Sharing out the kinetic energy in Be₂LiH₃¹³⁺ as a piece of the body-centred cubic lattice

Nuclei 1–6, of charges 1, 4, 1, 3, 4, 1, are fixed at (0,1,0), (1,0,1), (2,1,0), (2,1,2), (3,2,1) and (4,1,0), in units of 0.5/√3. An electron in ℝ³, at distances r₁, …, r₆ from them, has H = −½Δ − 1/r₁ − 4/r₂ − 1/r₃ − 3/r₄ − 4/r₅ − 1/r₆ in atomic units. How well do fragments of fewer than 6 nuclei bound its ground energy E from below?

Bounds are rounded outwards (lower ones down, upper ones up). Gaps, and the percentages of them closed, come from the printed bounds.

The point group C₂ makes the sites within {1,6} and {2,5} equivalent. The distances are
site | to 1 | to 2 | to 3 | to 4 | to 5 | to 6
1 | 0 | 0.5 | 0.577 | 0.816 | 0.957 | 1.15
2 | 0.5 | 0 | 0.5 | 0.5 | 0.816 | 0.957
3 | 0.577 | 0.5 | 0 | 0.577 | 0.5 | 0.577
4 | 0.816 | 0.5 | 0.577 | 0 | 0.5 | 0.816

If H is an average of Hamiltonians with charges on fewer sites, E is at least the average of their ground energies, since H's ground state is a trial state for each of these fragments. If each fragment's weight is shared among its images under C₂, it's enough to match the total charges 2 on {1,6}, 8 on {2,5}, 1 on {3} and 3 on {4}. Single atoms do best with charge 14 each and the weights 1/7, 4/7, 1/14 and 3/14, which gives E ≥ −98. For more sites, a search with linear programs picks weights, and charges in steps of 1. Beyond pairs it skips some sets of sites, favouring the most spread out. Pairs are certified in spheroidal coordinates, larger fragments by Birman–Schwinger.

With nearest-neighbour pairs:
−½Δ − 6/r₁ − 8/r₂ (sites 0.5 apart) ≥ −44.64, weight 1/3
−½Δ − 8/r₂ − 6/r₃ (sites 0.5 apart) ≥ −44.64, weight 1/6
−½Δ − 8/r₂ − 6/r₄ (sites 0.5 apart) ≥ −44.64, weight 1/2
The charges add up: (1/3)(6) = 2 on {1,6}; (1/3)(8) + (1/6)(8) + (1/2)(8) = 8 on {2,5}; (1/6)(6) = 1 on {3}; (1/2)(6) = 3 on {4}. So E ≥ −(1/3)(44.64) − (1/6)(44.64) − (1/2)(44.64) ≥ −44.64.

With all pairs:
−½Δ − 7/r₁ − 7/r₄ (sites 0.816 apart) ≥ −33.80, weight 2/7
−½Δ − 7/r₂ − 7/r₅ (sites 0.816 apart) ≥ −33.80, weight 4/7
−½Δ − 7/r₃ − 7/r₄ (sites 0.577 apart) ≥ −38.83, weight 1/7
The charges add up: (2/7)(7) = 2 on {1,6}; (4/7)(14) = 8 on {2,5}; (1/7)(7) = 1 on {3}; (2/7)(7) + (1/7)(7) = 3 on {4}. So E ≥ −(2/7)(33.80) − (4/7)(33.80) − (1/7)(38.83) ≥ −34.52.

With triples:
−½Δ − 5/r₁ − 5/r₄ − 5/r₆ (sites 0.816, 1.15, 0.816 apart) ≥ −25.77, weight 1/5
−½Δ − 5/r₂ − 3/r₃ − 5/r₅ (sites 0.5, 0.816, 0.5 apart) ≥ −27.17, weight 1/5
−½Δ − 5/r₂ − 4/r₃ − 5/r₅ ≥ −30.35, weight 1/10
−½Δ − 5/r₂ − 4/r₄ − 5/r₅ (sites 0.5, 0.816, 0.5 apart) ≥ −30.35, weight 1/2
The charges add up: (1/5)(10) = 2 on {1,6}; (1/5)(10) + (1/10)(10) + (1/2)(10) = 8 on {2,5}; (1/5)(3) + (1/10)(4) = 1 on {3}; (1/5)(5) + (1/2)(4) = 3 on {4}. So E ≥ −(1/5)(25.77) − (1/5)(27.17) − (1/10)(30.35) − (1/2)(30.35) ≥ −28.80.

With quadruples:
−½Δ − 1/r₁ − 4/r₂ − 3/r₄ − 4/r₅ (sites 0.5, 0.816, 0.957, 0.5, 0.816, 0.5 apart) ≥ −23.18, weight 71/187
−½Δ − 4/r₁ − 4/r₂ − 4/r₄ − 5/r₅ ≥ −33.63, weight 57/187
−½Δ − 3/r₁ − 4/r₃ − 4/r₄ − 3/r₅ (sites 0.577, 0.816, 0.957, 0.577, 0.5, 0.5 apart) ≥ −28.07, weight 25/187
−½Δ − 5/r₂ − 3/r₃ − 5/r₅ (sites 0.5, 0.816, 0.5 apart) ≥ −27.17, weight 29/187
−½Δ − 5/r₂ − 4/r₄ − 5/r₅ (sites 0.5, 0.816, 0.5 apart) ≥ −30.35, weight 5/187
The charges add up: (71/187)(1) + (57/187)(4) + (25/187)(3) = 2 on {1,6}; (71/187)(8) + (57/187)(9) + (25/187)(3) + (29/187)(10) + (5/187)(10) = 8 on {2,5}; (25/187)(4) + (29/187)(3) = 1 on {3}; (71/187)(3) + (57/187)(4) + (25/187)(4) + (5/187)(4) = 3 on {4}. So E ≥ −(71/187)(23.18) − (57/187)(33.63) − (25/187)(28.07) − (29/187)(27.17) − (5/187)(30.35) ≥ −27.83.

All 6 nuclei together, with 10 Sturmian shells each, give −26.829 ≤ E ≤ −26.747 in 2.5 s. Gaps are measured from −26.747.
fragments | site sets tried | lower | gap/(−E) | previous gap closed | added time
atoms | 4 | −98 | 266% | – | –
nearest-neighbour pairs | 3 | −44.64 | 67% | 75% | 0.4 s
all pairs | 9 | −34.52 | 29% | 57% | 0.4 s
triples | 9 | −28.80 | 7.7% | 74% | 16 s
quadruples | 7 | −27.83 | 4.0% | 47% | 21 s

By weight, the chosen pairs are 0.782 apart, against 0.683 over all 15 pairs. Searching again without one pair and its equivalents takes −34.52 to −42.48 for {2,5}, −36.25 for {1,4} and −36.00 for {3,4}. The pair bound lets each fragment choose its own state, with these uncertified moments:
state | ⟨−½Δ⟩ | ⟨1/r⟩ at 1,6 | ⟨1/r⟩ at 2,5 | ⟨1/r⟩ at 3 | ⟨1/r⟩ at 4
{1,4}, charges 7, 7 | 22.2 | 4.00 | – | – | 4.00
{2,5}, charges 7, 7 | 22.2 | – | 4.00 | – | –
{3,4}, charges 7, 7 | 21.4 | – | – | 4.31 | 4.31
all 6 | 8.5 | 1.49 | 2.63 | 2.32 | 2.97
On average they pay 22.1 of kinetic energy for 56.6 of attraction, where the real state pays 8.5 for 35.2.